Free energy of the spin-½ Ising ferromagnet in a tilted field on the hyperhoneycomb lattice at T = 2

The infinite hyperhoneycomb lattice has sites A, B, C and D in each cell (x,y,z). The bonds are A–B, A–B(0,−1,0), A–D(0,0,−1), B–C, C–D, C–D(−1,0,0) and their translates, where a bare letter means cell 0. Each site has Pauli matrices X, Y, Z, and H is the sum of −ZᵢZⱼ over bonds and −Xᵢ − Zᵢ over sites. Bound f = −T ln tr e^(−H/T) per site.

Bounds are rounded outwards (lower ones down, upper ones up). Gaps and their scale Δ come from the printed numbers, and Δ is rounded up.

Cover the lattice with copies of a tile of N sites. The product of their Gibbs states gives Nf ≤ −T ln tr e^(−H_tile/T) + ⟨cut bonds⟩ (Gibbs–Bogoliubov). For a lower bound, put bonds related by H's symmetries in one class, and divide each coupling in the tile by the share of its class that the tiles keep. H is then the mean of that tiling's symmetric images, and as f is concave in H, Nf is at least the scaled tile's free energy.

The tile 1 = A, 2 = B, 3 = C, 4 = D has these levels.
−7.820, −3.691, −3.645, −2.570, −2.090, −0.713, −0.459, −0.301, 0.528, 1, 1.447, 2.488, 2.803, 3.267, 4.390, 5.365
With them unrounded, the trace is e^(3.91) + e^(1.85) + e^(1.82) + e^(1.28) + e^(1.04) + … ≈ 75.49, and the cut bonds add −1.279, so f ≤ −2.4817. Scaling 1–2, 2–3, 3–4 by 2 makes the trace e^(5.266) + e^(2.32) + e^(2.29) + e^(1.66) + e^(1.21) + … ≈ 230.0, so f ≥ −2.7191.

These are the bounds from the most compact tiles found, with times that leave out that search.
N | bonds kept | f ≥ | f ≤ | time
4 | 3 of 6 | −2.7191 | −2.4817 | 0.02 s
8 | 7 of 12 | −2.7159 | −2.5288 | 0.1 s

Now order the sites by z, then y, then x, then letter. Give each a shield, a few earlier sites, and let h be its bonds to earlier sites plus its field. By strong subadditivity, f is at least the mean over sites of ⟨h⟩ − T[S(site and shield) − S(shield)]. Each term alone is at least −T ln λmax(R), where R is e^(−h/T) traced over the site.
A has the earlier neighbours B(0,−1,0), D(0,0,−1), and R has eigenvalues 2.521 (×3), 5.066. Its shield then grows by D(−1,0,0).
B has the earlier neighbour A, and R has eigenvalues 2.255, 3.386. Its shield then grows by D(−1,0,0), D(0,1,−1).
C has the earlier neighbours B, D(−1,0,0), and R has eigenvalues 2.521 (×3), 5.066. Its shield then grows by D(0,−1,0).
D has the earlier neighbour C, and R has eigenvalues 2.255, 3.386. Its shield then grows by D(0,−1,0), D(1,1,−1).
So −(1/2) ln(5.066 × 3.386 × 5.066 × 3.386) gives f ≥ −2.85. The Markov entropy decomposition instead minimizes that mean over density matrices that agree wherever their images under H's symmetries overlap, with shields grown to k sites. Its gap to the best tiling's f ≤ −2.5288 is given relative to Δ = 1.29, the most that the best lower bound lets f lie below −T ln 2.
k | unknown averages | f ≥ | gap/Δ | time
1 | 29 | −2.6809 | 12% | 0.2 s
2 | 69 | −2.6728 | 11% | 0.2 s
3 | 429 | −2.6708 | 11% | 1 s

These are some uncertified averages in the density matrices that attain those bounds, with a dash where none of them holds the sites.
average | k = 1 | k = 2 | k = 3
⟨ZZ⟩ on A, B | 0.837 | 0.845 | 0.847
⟨ZZ⟩ on A, D(0,0,−1) | 0.838 | 0.845 | 0.847
⟨X⟩ on A | 0.252 | 0.252 | 0.251
⟨Z⟩ on A | 0.884 | 0.902 | 0.908
⟨ZZ⟩ on B(0,−1,0), D(0,0,−1) | 0.935 | 0.843 | 0.834
⟨ZZ⟩ on A, D(−1,0,0) | – | 0.935 | 0.838
⟨ZZ⟩ on D, D(0,−1,0) | – | 0.814 | 0.827
⟨ZZ⟩ on C, D(0,−1,0) | – | 0.816 | 0.836

With translations as the only lattice symmetry, k = 2 gives −2.6795. For comparison, the high-temperature series −T ln 2 − (7/4)T⁻¹ − (3/2)T⁻² − (49/24)T⁻³ is no bound. It is set beside the bounds on f here.
T | k = 2 ≥ | tiles ≤ | series
8 | −5.800 | −5.752 | −5.791
4 | −3.360 | −3.254 | −3.336
2 | −2.673 | −2.528 | −2.892
1 | −2.626 | −2.563 | −5.985
1/2 | −2.626 | −2.579 | −26.180